Exactly solvable pieces for the spin-3/2 Heisenberg model on the stacked kagome lattice, J = (1, 1)

Spins 3/2 sit on the infinite stacked kagome lattice (identical layers directly above each other). Its 3D cell has three sites (A1 to A3), and A2(0,1,0) is A2 shifted by (0,1,0) cells. Each cell's nine bonds form two symmetry classes:
class 1, J₁ = 1: A1–A2, A1–A2(0,1,0), A1–A3, A1–A3(−1,1,0), A2–A3, A2–A3(−1,0,0) (in a layer, making sheets)
class 2, J₂ = 1: A1–A1(0,0,1), A2–A2(0,0,1), A3–A3(0,0,1) (between layers, making chains)
H = Σ J Sᵢ·Sⱼ counts each bond once, with ħ = 1. Bound the ground-state energy per site, e.

Decimal bounds are rounded outwards (lower ones down, upper ones up). Gaps and percentages come from the printed numbers.

Let cₖ be the mean of ⟨S·S⟩ over class k. The classes have 2 and 1 bonds per site, so e = 2c₁ + c₂. An operator inequality on a small piece, averaged over its symmetry copies, constrains c₁ and c₂ in any state. Minimizing e under such constraints gives a lower bound. A piece's sites are numbered as listed, and a sum of spins shares its letter with its quantum number.

Single bonds allow −15/4 ≤ c₁, c₂ ≤ 9/4, so e ≥ −45/4, with the optimum c = (−15/4, −15/4).

Stars.
(a) On the six-arm star {A1, A2, A3, A1(0,0,1), A1(0,0,−1), A2(0,1,0), A3(−1,1,0)}, K = S₂+…+S₇ and T = S₁+K give S₁·K = (1/2)T(T+1) − (1/2)K(K+1) − 15/8, with minimum −15 at (K, T) = (9, 15/2) (next −27/2 at (8, 13/2), then −12 at (7, 11/2)). Its bonds 1–2, 1–3, 1–6, 1–7 (class 1) and 1–4, 1–5 (class 2) give 4c₁ + 2c₂ ≥ −15, which the last optimum's −45/2 violates.
By (a), e = (1/2)(4c₁ + 2c₂) ≥ −15/2, now at c = (−9/4, −3).

Simplices.
(b) On the triangle {A1, A2, A3}, T = S₁+S₂+S₃ gives S₁·S₂ + S₁·S₃ + S₂·S₃ = (1/2)T(T+1) − 45/8, with minimum −21/4 at T = 1/2 (next −15/4 at 3/2, then −5/4 at 5/2). Its three bonds of class 1 give 3c₁ ≥ −21/4, which the last optimum's −27/4 violates.
The new optimum also rests on a piece of an earlier kind.
(c) On the two-arm star {A1, A1(0,0,1), A1(0,0,−1)}, K = S₂+S₃ and T = S₁+K give S₁·K = (1/2)T(T+1) − (1/2)K(K+1) − 15/8, with minimum −6 at (K, T) = (3, 3/2) (next −9/2 at (2, 1/2), then −7/2 at (3, 5/2)). Its two bonds of class 2 give 2c₂ ≥ −6, which the last optimum's −6 just meets.
By (c) and (b), e = (1/2)(2c₂) + (2/3)(3c₁) ≥ −3 − 7/2 = −13/2, now at c = (−7/4, −3).

Complete multipartite pieces gain nothing, as c = (−7/4, −3) still satisfies the one inequality kept for these pieces: 2c₁ + 2c₂ ≥ −12, from equal weights on the square {A1, A2(0,0,1), A2, A1(0,0,1)} (opposite corners first).

Pieces with weighted inner bonds.
(d) On the 5-site piece {A1, A1(0,0,1), A1(0,0,−1), A2, A3}, K = S₄+S₅, L = S₂+S₃+K and T = S₁+L give 4S₁·L + 3S₄·S₅ = 2T(T+1) − 2L(L+1) + (3/2)K(K+1) − 75/4, with minimum −153/4 at (K, L, T) = (1, 4, 5/2) and (2, 5, 7/2) (next −141/4 at (0, 3, 3/2) and (3, 6, 9/2)). Its bonds 1–4, 1–5, 4–5 (class 1) and 1–2, 1–3 (class 2), counted with their weights, give 11c₁ + 8c₂ ≥ −153/4, which the last optimum's −173/4 violates.
(e) On the 7-site piece {A1, A1(0,0,1), A1(0,0,−1), A2, A3, A2(0,1,0), A3(−1,1,0)}, K = S₄+S₅, L = S₆+S₇, M = S₂+S₃+K+L and T = S₁+M give 4S₁·M + 3S₆·S₇ + 3S₄·S₅ = 2T(T+1) − 2M(M+1) + (3/2)L(L+1) + (3/2)K(K+1) − 30, with minimum −105/2 at (K, L, M, T) = (1, 1, 5, 7/2), (1, 2, 6, 9/2) and (2, 2, 7, 11/2) (next −99/2), up to swapping like groups of sites. Its bonds 1–4, 1–5, 1–6, 1–7, 4–5, 6–7 (class 1) and 1–2, 1–3 (class 2), counted with their weights, give 22c₁ + 8c₂ ≥ −105/2, which the last optimum's −125/2 violates.
By (d) and (e), e = (3/44)(11c₁ + 8c₂) + (5/88)(22c₁ + 8c₂) ≥ −459/176 − 525/176 = −123/22, now at c = (−57/44, −3).

Trial states give upper bounds.
Point the spins in a plane, with A1 at 0°, A2 at 120°, A3 at 240°, and turn them by 0°, 0° and 180° per cell along the three axes. Then c₁ = (9/4)cos 120° and c₂ = (9/4)cos 180°, so e ≤ −9/2 = −4.5.
Put A3 down and A1 and A2 up, reversing with each step along the third axis. Then 4 of 6 and 3 of 3 bonds are antiparallel, so c = (−3/4, −9/4) and e ≤ −15/4 = −3.75.
On each antiparallel bond, with i up and j down, now apply exp(−2iθ SˣᵢSʸⱼ), and write s = sin θ, u = cos θ. These gates commute, and a partner of spin S shortens a site's mean spin by u^(2S). Summing 2S over a site's partners gives m = 12 (A1, A2) and 18 (A3). With g = uᵐ⁻¹, a gated bond's ⟨S·S⟩ is multiplied by gᵢgⱼ + s(gᵢ + gⱼ), and any other's by u^(2S) for each partner that its ends don't share:
  c₁ = (3/4)u¹⁸ − (3/2)u²⁸ − (3/2)su¹¹ − (3/2)su¹⁷
  c₂ = −(3/2)u²² − (3/4)u³⁴ − 3su¹¹ − (3/2)su¹⁷
At s = 0.09, c ≈ (−0.89659, −2.40896) and e ≤ −4.2021.

Each row keeps the pieces above it, except in the last column. Gaps run from the exact fractions above to the −9/2 of the coplanar state, relative to its magnitude.
pieces added | inequalities kept for these pieces (the strongest for each left side) | e ≥ | gap | e ≥ from these and single bonds
single bonds | 4 | −11.2500 | 150% | −11.2500
stars | 6 | −7.5000 | 67% | −7.5000
simplices | 1 | −6.5000 | 44% | −7.2500
complete multipartite pieces | 1 | −6.5000 | 44% | −9.7500
pieces with weighted inner bonds | 18 | −5.5910 | 24% | −5.5910
The last column also rests on:
  for simplices, e = c₂ + (2/3)(3c₁) ≥ −15/4 − 7/2 = −29/4
  for complete multipartite pieces, e = c₁ + (1/2)(2c₁ + 2c₂) ≥ −15/4 − 6 = −39/4
Of the inequalities kept in all rows together, 20 aren't printed above, as no bound in the table needs them.

So −5.5910 ≤ e ≤ −4.5000. The coplanar state, with c = (−9/8, −9/4), leaves slack 63/8 in (d) and 39/4 in (e). Multiplied by 3/44 and 5/88, that is 49% and 51% of the gap of 12/11. With e ≤ −9/2, single bonds and the lettered inequalities force −1.750 ≤ c₁ ≤ −0.750; −3.000 ≤ c₂ ≤ −1.000.

Varying J₂ alone also uses:
  22c₁ ≥ −69/2, from weights 4 (1–2, 1–3, 1–4, 1–5) and 3 (2–3, 4–5) on the bow tie {A1, A2, A3, A2(0,1,0), A3(−1,1,0)}
The bound is then a broken line:
J₂ | optimal c | e ≥
0 to 8/11 | (−69/44, −9/4) | −69/22 − (9/4)J₂
8/11 to 2 | (−57/44, −3) | −57/22 − 3J₂